6 bosons with Coulomb and linear forces in 2D

In the 2D continuum (ħ = 1), 6 bosons have H = Σ pᵢ²/2 + Σ (−1/rᵢⱼ + 2rᵢⱼ), with 15 pairs. Bound the lowest energy E at zero total momentum.

Final and intermediate bounds are rounded outwards (lower ones down, upper ones up), with their coefficients rounded in the safe direction. Gaps come from the printed numbers.

1. Hall and Post's identity. At zero total momentum Σ pᵢ² = Σ (pᵢ − pⱼ)²/6, so H is 1/3 of a sum over pairs of h = −∇² − 3/r + 6r.

2. A Coulomb envelope. Positive powers of r are convex in 1/r, so they lie above their tangents, and −∇² − g/r ≥ −g²/(2ℓ + 1)² at angular momentum ℓ.
Touching at r = 0.16, h ≥ −∇² + 1.92 − 3.1536/r ≥ 1.92 − 3.1536²/1 ≥ −8.026.
So E ≥ 5(−8.026) = −40.13.

3. Local energies. If φu > 0 and Q = r(h − ε)(φu)/φ ≥ 0, then h ≥ ε at that angular momentum, by Barta's inequality. The polynomial u is the series solution of Q = 0, cut off and rounded down.
ε = −7.32, φ = exp(−4r): Q = −ru″ − (1 − 8r)u′ + (1 − 8.68r + 6r²)u.
Then u = 1 + r gives Q ≥ 0.32r − 2.68r² + 6r³ ≥ 0, as 2.68² ≤ 4·0.32·6.
ε = −7.18, φ = exp(−4.7r): Q = −ru″ − (1 − 9.4r)u′ + (1.7 − 14.91r + 6r²)u.
Then u = 1 + 1.7r + 0.99r² gives Q ≥ 0.948r² − 4.57r³ + 5.94r⁴ ≥ 0, as 4.57² ≤ 4·0.948·5.94.
The first polynomial gives E ≥ 5(−7.32) = −36.6, and the last E ≥ 5(−7.18) = −35.9.

4. A trial state. With all 6 in exp(−r²/2), the relative motion has the oscillator energy 5, half of it kinetic, and Σ⟨1/rᵢⱼ⟩ = 15·√(π/2) ≥ 18.799 and Σ⟨rᵢⱼ⟩ = 15·√(π/2) ≤ 18.800.

5. The upper bound. Stretching that state by t gives ⟨H⟩ ≤ 5/(2t²) − 18.799/t + 37.6t. At t = 0.24, E ≤ −25.90.

Result: −35.9 ≤ E ≤ −25.90. Relative to the trial state's kinetic energy, (5/2)/0.24² ≈ 43.4, the gaps are 32.8% (Coulomb envelope), 24.7% (first polynomial) and 23.0% (last polynomial). The pair's numerical solution, which guided each ε, would give −35.63 (uncertified).

Second case. 6 bosons have H = Σ pᵢ²/2 + Σ (−1/rᵢⱼ + 5rᵢⱼ), with 15 pairs.

1. Hall and Post's identity. At zero total momentum Σ pᵢ² = Σ (pᵢ − pⱼ)²/6, so H is 1/3 of a sum over pairs of h = −∇² − 3/r + 15r.

2. A Coulomb envelope.
Touching at r = 0.15, h ≥ −∇² + 4.5 − 3.3375/r ≥ 4.5 − 3.3375²/1 ≥ −6.639.
So E ≥ 5(−6.639) ≥ −33.20.

3. Local energies.
ε = −5.1, φ = exp(−4.6r): Q = −ru″ − (1 − 9.2r)u′ + (1.6 − 16.06r + 15r²)u.
Then u = 1 + 1.6r gives Q ≥ 1.22r − 10.7r² + 24r³ ≥ 0, as 10.7² ≤ 4·1.22·24.
ε = −4.75, φ = exp(−5.6r): Q = −ru″ − (1 − 11.2r)u′ + (2.6 − 26.61r + 15r²)u.
Then u = 1 + 2.6r + 2.317r² gives Q ≥ 0.002r + 3.739r² − 22.656r³ + 34.755r⁴ ≥ 0, as 22.656² ≤ 4·3.739·34.755.
ε = −4.66, φ = exp(−6.3r): Q = −ru″ − (1 − 12.6r)u′ + (3.3 − 35.03r + 15r²)u.
Then u = 1 + 3.3r + 4.36r² + 2.62r³ gives Q ≥ 0.081r² + 4.451r³ − 26.38r⁴ + 39.3r⁵ ≥ 0, as 26.38² ≤ 4·4.451·39.3.
The first polynomial gives E ≥ 5(−5.1) = −25.5, and the last E ≥ 5(−4.66) = −23.3.

4. A trial state. As in the last case.

5. The upper bound. Stretching that state by t gives ⟨H⟩ ≤ 5/(2t²) − 18.799/t + 94t. At t = 0.216, E ≤ −13.14.

Result: −23.3 ≤ E ≤ −13.14. Relative to the trial state's kinetic energy, (5/2)/0.216² ≈ 53.6, the gaps are 37.4% (Coulomb envelope), 23.1% (first polynomial) and 19.0% (last polynomial). The pair's numerical solution would give −23.03 (uncertified).

Third case. 6 bosons have H = Σ pᵢ²/2 + Σ (−1/rᵢⱼ + 12rᵢⱼ), with 15 pairs.

1. Hall and Post's identity. At zero total momentum Σ pᵢ² = Σ (pᵢ − pⱼ)²/6, so H is 1/3 of a sum over pairs of h = −∇² − 3/r + 36r.

2. A Coulomb envelope.
Touching at r = 0.14, h ≥ −∇² + 10.08 − 3.7056/r ≥ 10.08 − 3.7056²/1 ≥ −3.66.
So E ≥ 5(−3.66) = −18.3.

3. Local energies.
ε = −0.6, φ = exp(−5.4r): Q = −ru″ − (1 − 10.8r)u′ + (2.4 − 28.56r + 36r²)u.
Then u = 1 + 2.4r gives Q ≥ 3.12r − 32.6r² + 86.4r³ ≥ 0, as 32.6² ≤ 4·3.12·86.4.
ε = 0.2, φ = exp(−6.8r): Q = −ru″ − (1 − 13.6r)u′ + (3.8 − 46.44r + 36r²)u.
Then u = 1 + 3.8r + 4.92r² gives Q ≥ 12.04r² − 91.69r³ + 177.1r⁴ ≥ 0, as 91.69² ≤ 4·12.04·177.1.
ε = 0.42, φ = exp(−7.8r): Q = −ru″ − (1 − 15.6r)u′ + (4.8 − 61.26r + 36r²)u.
Then u = 1 + 4.8r + 9.16r² + 7.96r³ gives Q ≥ 0.02r + 0.072r² + 22.39r³ − 157.9r⁴ + 286.5r⁵ ≥ 0, as 157.9² ≤ 4·22.39·286.5.
The first polynomial gives E ≥ 5(−0.6) = −3, and the last E ≥ 5·0.42 = 2.1.

4. A trial state. As in the last case.

5. The upper bound. Stretching that state by t gives ⟨H⟩ ≤ 5/(2t²) − 18.799/t + 225.6t. At t = 0.19, E ≤ 13.2.

Result: 2.1 ≤ E ≤ 13.2. Relative to the trial state's kinetic energy, (5/2)/0.19² ≈ 69.3, the gaps are 45.5% (Coulomb envelope), 23.4% (first polynomial) and 16.0% (last polynomial). The pair's numerical solution would give 2.9 (uncertified).